A local energy with a node for a sech-type well in four-dimensional hyperbolic space

(a) A particle in four-dimensional hyperbolic space of curvature −1 has H = −∇² + V with V = −16 sech²r − 8 sech⁶r (ħ²/2m = 1), where r is the distance from a fixed point. E₀ < E₁ < … are its levels among radial states. Bound the excited level E₁.
(b) As in (a), with V = −16 sech²r − 12 sech⁶r.
(c) As in (a), with V = −16 sech²r − 20 sech⁶r.

Bounds are rounded outwards (lower ones down, upper ones up). Gaps and percentages come from the rounded numbers as printed.

(a) Here ∇²ψ = ψ″ + 3ψ′ coth r, with weight sinh³r. Put y = sech²r ∈ (0, 1], so that y′ = −2y tanh r, tanh²r = 1 − y and V = −16y − 8y³.

Let ξ = P exp(−∫W dr) have one node. States that vanish at ξ's node form a subspace of codimension one, on which Barta's argument works on each side, so E₁ ≥ inf U with U = Hξ/ξ = V + div W − W² + (2WP′ − ∇²P)/P and div W = W′ + 3W coth r. W is chosen to cancel the pole, and primes mean d/dr.

Take P = y − 1/2 and W = (5/2) tanh r. Then
  2WP′ − ∇²P = 16y² − 8y = 16y(y − 1/2)
  V + div W − W² = 5/4 − 29y/4 − 8y³
  U = 5/4 + 35y/4 − 8y³
  U − 5/4 = 35y/4 − 8y³ = y(1 − y)(8 + 8y) + 3y/4 ≥ 0
so E₁ ≥ 5/4 = 1.25.

Upper bound. The eigenvalues of H on any two-dimensional subspace, its Ritz values, lie above E₀ and E₁ in turn. Take φ = sech²r and the orthogonal χ = (y − 1/5)φ. Matrix elements are taken as (g, Hh) = ∫(g′h′ + Vgh). Averaging over the normalized φ², ⟨yⁿ⁺¹⟩/⟨yⁿ⟩ = (2n + 1)/(2n + 5), so ⟨y⟩ = 1/5, ⟨y²⟩ = 3/35, ⟨y³⟩ = 1/21, ⟨y⁴⟩ = 1/33 and ⟨y⁵⟩ = 3/143. Then
  (φ, Hφ) = ⟨4 − 20y − 8y³⟩ = 4 − 4 − 8/21 = −8/21
  (φ, Hχ) = ⟨−4/5 + 12y − 24y² + 8y³/5 − 8y⁴⟩ = −4/5 + 12/5 − 72/35 + 8/105 − 8/33 = −48/77
  (χ, Hχ) = ⟨4/25 − 4y + 128y²/5 − 808y³/25 + 16y⁴/5 − 8y⁵⟩ = 4/25 − 4/5 + 384/175 − 808/525 + 16/165 − 24/143 = −1392/25025
  ‖χ‖² = ⟨1/25 − 2y/5 + y²⟩ = 1/25 − 2/25 + 3/35 = 8/175
The Ritz values solve (E + 8/21)(E + 174/143) = 7200/847, so E₀ ≤ −2399/3003 − √((1255/3003)² + 7200/847) < −3.744 and E₁ ≤ −2399/3003 + √((1255/3003)² + 7200/847) < 2.147.

So 1.250 ≤ E₁ ≤ 2.147, a gap of 15% of the spacing E₁ − E₀ (5.94). Numerically (uncertified) E₁ ≈ 2.1272. On the same scale the lower bound misses it by 15%, and the upper by 0.33%.

(b) Put y = sech²r ∈ (0, 1], so that y′ = −2y tanh r, tanh²r = 1 − y and V = −16y − 12y³.

Take P = y − 11/20 and W = (53/18) tanh r. Then
  2WP′ − ∇²P = 160y²/9 − 88y/9 = (160y/9)(y − 11/20)
  V + div W − W² = 53/324 − 1421y/324 − 12y³
  U = 53/324 + 4339y/324 − 12y³
  U − 1/8 = 25/648 + 4339y/324 − 12y³ = y(1 − y)(12 + 12y) + 451y/324 + 25/648 ≥ 0
so E₁ ≥ 1/8 = 0.125.

Upper bound. Take φ = sech²r and the orthogonal χ = (y − 1/5)φ. Averaging over the normalized φ², ⟨yⁿ⁺¹⟩/⟨yⁿ⟩ = (2n + 1)/(2n + 5), so ⟨y⟩ = 1/5, ⟨y²⟩ = 3/35, ⟨y³⟩ = 1/21, ⟨y⁴⟩ = 1/33 and ⟨y⁵⟩ = 3/143. Then
  (φ, Hφ) = ⟨4 − 20y − 12y³⟩ = 4 − 4 − 4/7 = −4/7
  (φ, Hχ) = ⟨−4/5 + 12y − 24y² + 12y³/5 − 12y⁴⟩ = −4/5 + 12/5 − 72/35 + 4/35 − 4/11 = −272/385
  (χ, Hχ) = ⟨4/25 − 4y + 128y²/5 − 812y³/25 + 24y⁴/5 − 12y⁵⟩ = 4/25 − 4/5 + 384/175 − 116/75 + 8/55 − 36/143 = −7408/75075
  ‖χ‖² = ⟨1/25 − 2y/5 + y²⟩ = 1/25 − 2/25 + 3/35 = 8/175
The Ritz values solve (E + 4/7)(E + 926/429) = 9248/847, so E₀ ≤ −4099/3003 − √((2383/3003)² + 9248/847) < −4.763 and E₁ ≤ −4099/3003 + √((2383/3003)² + 9248/847) < 2.034.

So 0.125 ≤ E₁ ≤ 2.034, a gap of 27% of the spacing E₁ − E₀ (7.01). Numerically (uncertified) E₁ ≈ 2.0008. On the same scale the lower bound misses it by 27%, and the upper by 0.47%.

(c) Put y = sech²r ∈ (0, 1], so that y′ = −2y tanh r, tanh²r = 1 − y and V = −16y − 20y³.

Take P = y − 3/5 and W = (7/2) tanh r. Then
  2WP′ − ∇²P = 20y² − 12y = 20y(y − 3/5)
  V + div W − W² = −7/4 − y/4 − 20y³
  U = −7/4 + 79y/4 − 20y³
  U + 2 = 1/4 + 79y/4 − 20y³ = (1 − y)(1/4 + 20y + 20y²) ≥ 0
so E₁ ≥ −2.

Take P = y − 3/5 and W = (11/5 + 13y/6) tanh r. Then
  2WP′ − ∇²P = −34y/5 + 92y²/15 + 26y³/3 = (34y/3 + 26y²/3)(y − 3/5)
  V + div W − W² = 44/25 − 2449y/150 + 2041y²/180 − 551y³/36
  U = 44/25 − 749y/150 + 3601y²/180 − 551y³/36
  U − 11/8 = (y − 3/20)²(5549/360 − 551y/36) + (611/16000 − 119y/4800) ≥ 0
so E₁ ≥ 11/8 > 1.37.

Upper bound. Take φ = (sech r)^(5/2) and the orthogonal χ = (y − 1/3)φ. Averaging over the normalized φ², ⟨yⁿ⁺¹⟩/⟨yⁿ⟩ = (n + 1)/(n + 3), so ⟨y⟩ = 1/3, ⟨y²⟩ = 1/6, ⟨y³⟩ = 1/10, ⟨y⁴⟩ = 1/15 and ⟨y⁵⟩ = 1/21. Then
  (φ, Hφ) = ⟨25/4 − 89y/4 − 20y³⟩ = 25/4 − 89/12 − 2 = −19/6
  (φ, Hχ) = ⟨−25/12 + 56y/3 − 109y²/4 + 20y³/3 − 20y⁴⟩ = −25/12 + 56/9 − 109/24 + 2/3 − 4/3 = −77/72
  (χ, Hχ) = ⟨25/36 − 359y/36 + 461y²/12 − 1385y³/36 + 40y⁴/3 − 20y⁵⟩ = 25/36 − 359/108 + 461/72 − 277/72 + 8/9 − 20/21 = −26/189
  ‖χ‖² = ⟨1/9 − 2y/3 + y²⟩ = 1/9 − 2/9 + 1/6 = 1/18
The Ritz values solve (E + 19/6)(E + 52/21) = 5929/288, so E₀ ≤ −79/28 − √((29/84)² + 5929/288) < −7.37 and E₁ ≤ −79/28 + √((29/84)² + 5929/288) < 1.73.

So 1.37 ≤ E₁ ≤ 1.73, a gap of 3.8% of the spacing E₁ − E₀ (9.47). Numerically (uncertified) E₁ ≈ 1.640. On the same scale the lower bounds −2.00 and 1.37 miss it by 38% and 2.9%, and the upper by 0.95%.